Thermal magnetization of the spin-½ Heisenberg ferromagnet in a field on the two-leg ladder at T = 8

The infinite two-leg ladder has sites A and B in each cell (x). The bonds are A–A(1), A–B, B–B(1) and their translates, where a bare letter means cell 0. Each site has Pauli matrices σ = (X, Y, Z), and H is the sum of −σᵢ·σⱼ over bonds and −4 Zᵢ over sites. Bound ⟨Z₁⟩, where spin 1 is on A, in any equilibrium state at temperature T = 8 that has all of H's symmetries.

Bounds are rounded outwards (lower ones down, upper ones up), unless marked "about". Gaps come from the printed numbers.

In equilibrium no local operator a can lower the free energy, which gives the energy–entropy balance ⟨a†[H,a]⟩/T ≥ ⟨a†a⟩ ln(⟨a†a⟩/⟨aa†⟩). The right side is convex, and so at least its tangent (1 + t)⟨a†a⟩ − c⟨aa†⟩ whenever c ≥ eᵗ.

Number the nearby sites 2 = A(1), 3 = A(−1), 4 = B, 5 = A(2), 6 = B(1). Then [H, X₁] = 2iZ₁Y₂ + 2iZ₁Y₃ − 2iY₁Z₂ − 2iY₁Z₃ + 2iZ₁Y₄ − 2iY₁Z₄ − 8iY₁ and [H, Z₁] = 2iY₁X₂ + 2iY₁X₃ − 2iX₁Y₂ − 2iX₁Y₃ + 2iY₁X₄ − 2iX₁Y₄, and so on. Symmetry, with complex conjugation, reduces the averages needed below to m₁ = ⟨Z₁⟩, m₂ = ⟨Z₁Z₂⟩, m₃ = ⟨X₁X₂⟩, m₄ = ⟨X₁X₄⟩, m₅ = ⟨X₁X₂Z₃⟩, m₆ = ⟨X₁Z₂X₄⟩, m₇ = ⟨Z₁Z₄⟩, m₈ = ⟨Z₁Z₂Z₃⟩, m₉ = ⟨Z₁Z₂Z₄⟩, m₁₀ = ⟨Z₂Z₃⟩, m₁₁ = ⟨Z₂Z₄⟩, m₁₂ = ⟨X₂X₃⟩ and m₁₃ = ⟨X₂X₄⟩. Each inequality is scaled to whole numbers.

For a lower bound:
a = Z₂ + Z₁ + Z₁Z₂ has ⟨a†a⟩ = 3 + 4m₁ + 2m₂, ⟨aa†⟩ = 3 + 4m₁ + 2m₂ and ⟨a†[H,a]⟩ = 16m₃ + 16m₄ + 16m₅ + 16m₆, and with t = 0, c = 1 gives m₃ + m₄ + m₅ + m₆ ≥ 0.
a = X₂ + iY₂ − Z₁X₂ − iZ₁Y₂ has ⟨a†a⟩ = 4 − 8m₁ + 4m₂, ⟨aa†⟩ = 4 − 4m₂ and ⟨a†[H,a]⟩ = −24 + 32m₁ − 16m₂ + 16m₃ + 16m₄ − 16m₅ − 16m₆ + 8m₇ − 8m₈ − 8m₉ + 8m₁₀ + 8m₁₁, and with t = 1/4, c = 9/7 gives −20 + 98m₁ − 85m₂ + 14m₃ + 14m₄ − 14m₅ − 14m₆ + 7m₇ − 7m₈ − 7m₉ + 7m₁₀ + 7m₁₁ ≥ 0.
a = X₂ + iY₂ has ⟨a†a⟩ = 2 − 2m₁, ⟨aa†⟩ = 2 + 2m₁ and ⟨a†[H,a]⟩ = −16 + 4m₁ + 8m₂ + 8m₃ + 4m₄ + 4m₇, and with t = −1/4, c = 11/14 gives −27 + 50m₁ + 14m₂ + 14m₃ + 7m₄ + 7m₇ ≥ 0.
a = Z₂ + iX₁Y₂ − iY₁X₂ − Z₁ has ⟨a†a⟩ = 4 − 4m₂ + 8m₃, ⟨aa†⟩ = 4 − 4m₂ − 8m₃ and ⟨a†[H,a]⟩ = 16 − 8m₂ + 48m₃ + 16m₄ + 8m₇ − 8m₁₀ − 8m₁₁ + 16m₁₂ + 16m₁₃, and with t = 1, c = 11/4 gives 5 − 4m₂ − 32m₃ + 2m₄ + m₇ − m₁₀ − m₁₁ + 2m₁₂ + 2m₁₃ ≥ 0.
The positive operator (1 − X₁X₄)(1 − Y₁Y₄) gives 1 − 2m₄ − m₇ ≥ 0.
Added with weights 42, 3, 22, 12, 129, these make −465 + 1394m₁ + 5m₂ + 8m₃ + 4m₄ + 58m₇ − 21m₈ − 21m₉ + 9m₁₀ + 9m₁₁ + 24m₁₂ + 24m₁₃ ≥ 0. As no m exceeds 1 in size, m₁ ≥ 141/697, about 0.202.

For an upper bound:
a = X₂ − iY₂ has ⟨a†a⟩ = 2 + 2m₁, ⟨aa†⟩ = 2 − 2m₁ and ⟨a†[H,a]⟩ = 16 + 28m₁ + 8m₂ + 8m₃ + 4m₄ + 4m₇, and with t = 2, c = 15/2 gives 22 − 35m₁ + 2m₂ + 2m₃ + m₄ + m₇ ≥ 0.
The positive operator (1 − X₁X₃)(1 − Y₁Y₃) gives 1 − m₂ − 2m₃ ≥ 0.
The positive operator (1 − X₁X₄)(1 − Y₁Y₄) gives 1 − 2m₄ − m₇ ≥ 0.
Added with weights 2, 2, 1, these make 47 − 70m₁ + 2m₂ + m₇ ≥ 0. As no m exceeds 1 in size, m₁ ≤ 5/7.

Imposing this for every a on k connected sites, at 12 equally spaced t up to ±1.375, with stationarity and positive density matrices on k + 1 sites, is a semidefinite program. Gaps are relative to a 14-site cluster's uncertified 0.59.
k | shapes of k sites | unknown averages | m₁ ≥ | m₁ ≤ | gap | time
1 | 1 | 5 | 0.120 | 0.728 | 103% | 0.09 s
2 | 2 | 16 | 0.495 | 0.654 | 27% | 0.3 s
3 | 2 | 80 | 0.542 | 0.638 | 16% | 4 s

At k = 3, the range is [−1.000, 1.000] without the balance inequalities, [0.540, 1.000] with only the negative t, [0.346, 0.638] with only the positive t, and [0.536, 0.650] with four t up to ±1.125. Leaving out stationarity changes neither end by as much as 0.001. At other temperatures, with the t spaced to suit, it is [0.132, 0.141] at T = 32, [0.273, 0.307] at T = 16, [0.861, 0.937] at T = 4 and [0.985, 0.998] at T = 2.